Three spinless fermions in a tilted box with a barrier, in one dimension

Three spinless fermions (ħ = m = 1) move in the continuum between hard walls at x = ±8, in the potential v(x) = 0.5x + 4χ[−0.5, 0.5], where χ is 1 on its interval and 0 elsewhere. They have the Gaussian repulsion w(r) = 0.5 exp(−4r²). E is the lowest level, and E′ the second level.

Bounds, including those on one-particle levels and Onsager's cost, are rounded outwards (lower ones down, upper ones up). Gaps come from the printed numbers.

The lowest one-particle levels are:
orbital | free wavenumber | energy to first order in v | certified at least
1 | (1/16)π | 0.0193 + 0.4984 | −2.8310
2 | (1/8)π | 0.0771 + 0.0064 | −1.9561
3 | (3/16)π | 0.1735 + 0.4858 | −1.2389
4 | (1/4)π | 0.3084 + 0.0249 | −0.5861
5 | (5/16)π | 0.4819 + 0.4617 | 0.1094
Dropping w gives E ≥ −2.8310 − 1.9561 − 1.2389 = −6.0260.

Onsager: w is positive definite, so the three particles with countercharges 0.6, 0.5 and 0.4 at −7, −5.5 and −3.5 have energy ≥ 0, self-terms included. In place of their repulsion, v gains 0.6w(|x + 7|) + 0.5w(|x + 5.5|) + 0.4w(|x + 3.5|), at a cost of ½(3 + 0.6² + 0.5² + 0.4²)w(0) + 0.3w(1.5) + 0.2w(2) + 0.24w(3.5) ≤ 0.943. The new levels give E ≥ −2.663 − 1.830 − 1.117 − 0.943 = −6.553, worse than dropping w.

A preliminary trial state gives E ≤ −5.99. Bazley's inequality w ≥ P[P(w + c)⁻¹P]⁻¹P − c holds for any projection P and shift c > 0. If P keeps the orbital products with energy under the cutoff −5.99 + 3c, all others stay at or above −5.99, and a finite matrix gives the bound. Projected singly, the pairs in the orbitals (1,2,3), even or odd under exchange, would trade means for harmonic means:
pair | number | ⟨w⟩ | 1/⟨1/(w + 0.2)⟩ − 0.2
(1,2) odd | 1 | 0.070 − 0.058 ≈ 0.012 | 0.007
(1,3) odd | 1 | 0.048 − 0.037 ≈ 0.011 | 0.007
(2,3) odd | 1 | 0.0608 − 0.0494 ≈ 0.0114 | 0.0067
First order is about −6.0260 + 0.012 + 0.011 + 0.0114 ≈ −5.992. The cutoff −5.39 keeps one state and gives −6.006. The best trial state's main configurations in the first eight orbitals have these uncertified weights.
orbitals | energy | in that matrix's lowest state | in the best trial state
(1,2,3) | −2.8310 − 1.9561 − 1.2389 = −6.0260 | 1.0000 | 0.9993
(1,2,4) | −2.8310 − 1.9561 − 0.5861 = −5.3732 | left out | 0.0006
all others | – | under 0.0005 | 0.0001

Rayleigh–Ritz gives upper bounds, and gaps are relative to w's effect, 0.0340.
c | cutoff | states | lower | upper | gap | time
0.2 | −5.39 | 1 | −6.006 | −5.990 | 47% | 40 ms
0.5 | −4.49 | 4 | −5.9990 | −5.9913 | 23% | 40 ms
1 | −2.99 | 11 | −5.9957 | −5.9915 | 12% | 40 ms
2 | 0.01 | 52 | −5.9936 | −5.9916 | 5.9% | 50 ms
3 | 3.01 | 167 | −5.99278 | −5.99182 | 2.8% | 70 ms
7 | 15.01 | 1482 | −5.99212 | −5.99197 | 0.44% | 1.5 s
So −5.99212 ≤ E ≤ −5.99197. The trial state has ⟨Σw⟩ ≈ 0.0328 and largest natural occupations 1.000, 1.000, 1.000, under 0.001.

The same method encloses the other states.
state | bound without w | main orbitals and weight | lower | upper | minus E
second level | −5.3732 | (1,2,4), over 99% | −5.33899 | −5.33883 | [0.65298, 0.65329]
third level | −4.6777 | (1,2,5), over 99% | −4.63870 | −4.63823 | [1.35327, 1.35389]

Other repulsions give:
w | E | E′ − E
0.05 exp(−4r²) | [−6.02232, −6.02230] | [0.65275, 0.65281]
0.125 exp(−4r²) | [−6.01716, −6.01713] | [0.65275, 0.65287]
0.25 exp(−4r²) | [−6.00871, −6.00861] | [0.65268, 0.65306]
0.75 exp(−4r²) | [−5.97644, −5.97573] | [0.65153, 0.65444]